Ground-state energy of soft matter in 3 dimensions with the Hertzian repulsion max(0, 1 − r/2)^(5/2)

Identical classical particles lie in 3 dimensions at mean density 1, with the pair energy v(r) = max(0, 1 − r/2)^(5/2). They may coincide. Bound e₀, the infimum of the energy per particle e over all periodic configurations, with any cell and any number of particles in it.

Bounds are rounded outwards (lower ones down, upper ones up). Unless stated otherwise, gaps come from the printed bounds, and shares of the gap are rounded so that they add up.

Poisson summation gives, for any smooth and rapidly falling radial h,
e = [ĥ(0) − h(0)]/2 + ½ Σ n (v − h)(r) + ½ Σ m ĥ(k),
where n is the mean number of partners at distance r, m ≥ 0 is the Bragg intensity at |k| > 0 (1 for each reciprocal vector of a lattice), and transforms use exp(−2πik·x). The first term is Cohn and Kumar's bound if h ≤ v and ĥ ≥ 0. Numerically v̂(0) = 2.321, and v̂ stays above −10⁻⁵ up to k = 4.

The best trial crystal from a wider scan, and four of its rivals, with each pair on a site costing v(0) = 1. Both v and e use the unrounded r, and e covers all shells, with the tail bounded.
crystal | per site | first three r (n) on other sites | v(r) | e, at most
rhombohedral (cos α = 0.72) | 1 | 0.986 (6), 1.317 (6), 1.645 (6) | 0.183, 0.0681, 0.0132 | 0.81980
A15 | 1 | 1 (1.5), 1.118 (6), 1.225 (6) | 0.177, 0.129, 0.0935 | 0.8228
fcc | 1 | 1.122 (12), 1.587 (6), 1.944 (24) | 0.128, 0.0193, 0.000130 | 0.8247
simple cubic | 2 | 1.26 (12), 1.782 (24), 2.182 (16) | 0.0833, 0.00393, 0 | 1.047
bcc | 2 | 1.375 (16), 1.587 (12), 2.245 (24) | 0.0547, 0.0193, 0 | 1.054

A certificate of degree 3. With x = 0.5πr² and y = πk²/0.5, the transform takes x, x², x³ times e⁻ˣ to 1.5 − y, 3.75 − 5y + y², 13.125 − 26.25y + 10.5y² − y³ times 0.5^(−3/2) e⁻ʸ. So
h = (0.571 + 0.124x + 0.0606x² − 0.0172x³) e⁻ˣ has
ĥ = 0.5^(−3/2) (0.7585 + 0.0245y − 0.12y² + 0.0172y³) e⁻ʸ.
Interval arithmetic proves h ≤ v and ĥ ≥ 0. It's nearly tight at r = 1.05 (v = 0.1555, h = 0.1554), r = 1.82 (v = 0.002430, h = 0.002387) and k = 0.85 (ĥ = 0.00018). With ĥ(0) = 2.1454 it gives e₀ ≥ 0.787.

Higher degrees, verified in the same way, with the best of five widths. Gaps are relative to the correlation energy, 0.3407, by which the upper bound undercuts the 1.1605 of uncorrelated particles. The shells (uncertified) are the first with a weight over 0.001 in the relaxed optimum, the cheapest n, m ≥ 0 that obey Poisson's formula to that degree. No configuration need have them.
degree | x/πr² | r (n) | k (m) | lower bound | gap | seconds (for that width)
3 | 0.5 | 1.049 (9.49), 1.82 (38.3) | 0.855 (2.56) | 0.7887 | 9.1% | 0.04
7 | 1 | 1.064 (9.49), 1.398 (2.44), 1.82 (30) | 0.829 (1.41), 1.242 (14.6) | 0.8084 | 3.3% | 0.07
15 | 1 | 1.06 (9.45), 1.506 (4.37), 1.825 (26.3) | 0.827 (1.45), 1.244 (14.4) | 0.81194 | 2.3% | 0.1
27 | 0.8 | 1.06 (9.47), 1.505 (4.29), 1.824 (26.3) | 0.827 (1.44), 1.243 (14.4) | 0.81203 | 2.3% | 0.2
41 | 1.5 | 1.06 (9.48), 1.505 (4.29), 1.824 (26.3) | 0.827 (1.44), 1.243 (14.4) | 0.81203 | 2.3% | 0.3
So 0.81203 ≤ e₀ ≤ 0.81980.

The gap, from unrounded values, shell by shell in the best trial state:
shell | n or m | share of gap
r = 0.986 | 6 | 11.4%
r = 1.317 | 6 | 7.0%
r = 1.645 | 6 | 1.7%
k = 0.842 | 2 | 1.6%
k = 1.204 | 6 | 5.8%
k = 1.299 | 6 | 9.7%
Farther shells supply 62.8%.

The last h also proves e₀ ≥ 1.10041ρ − 0.28838 at every density ρ.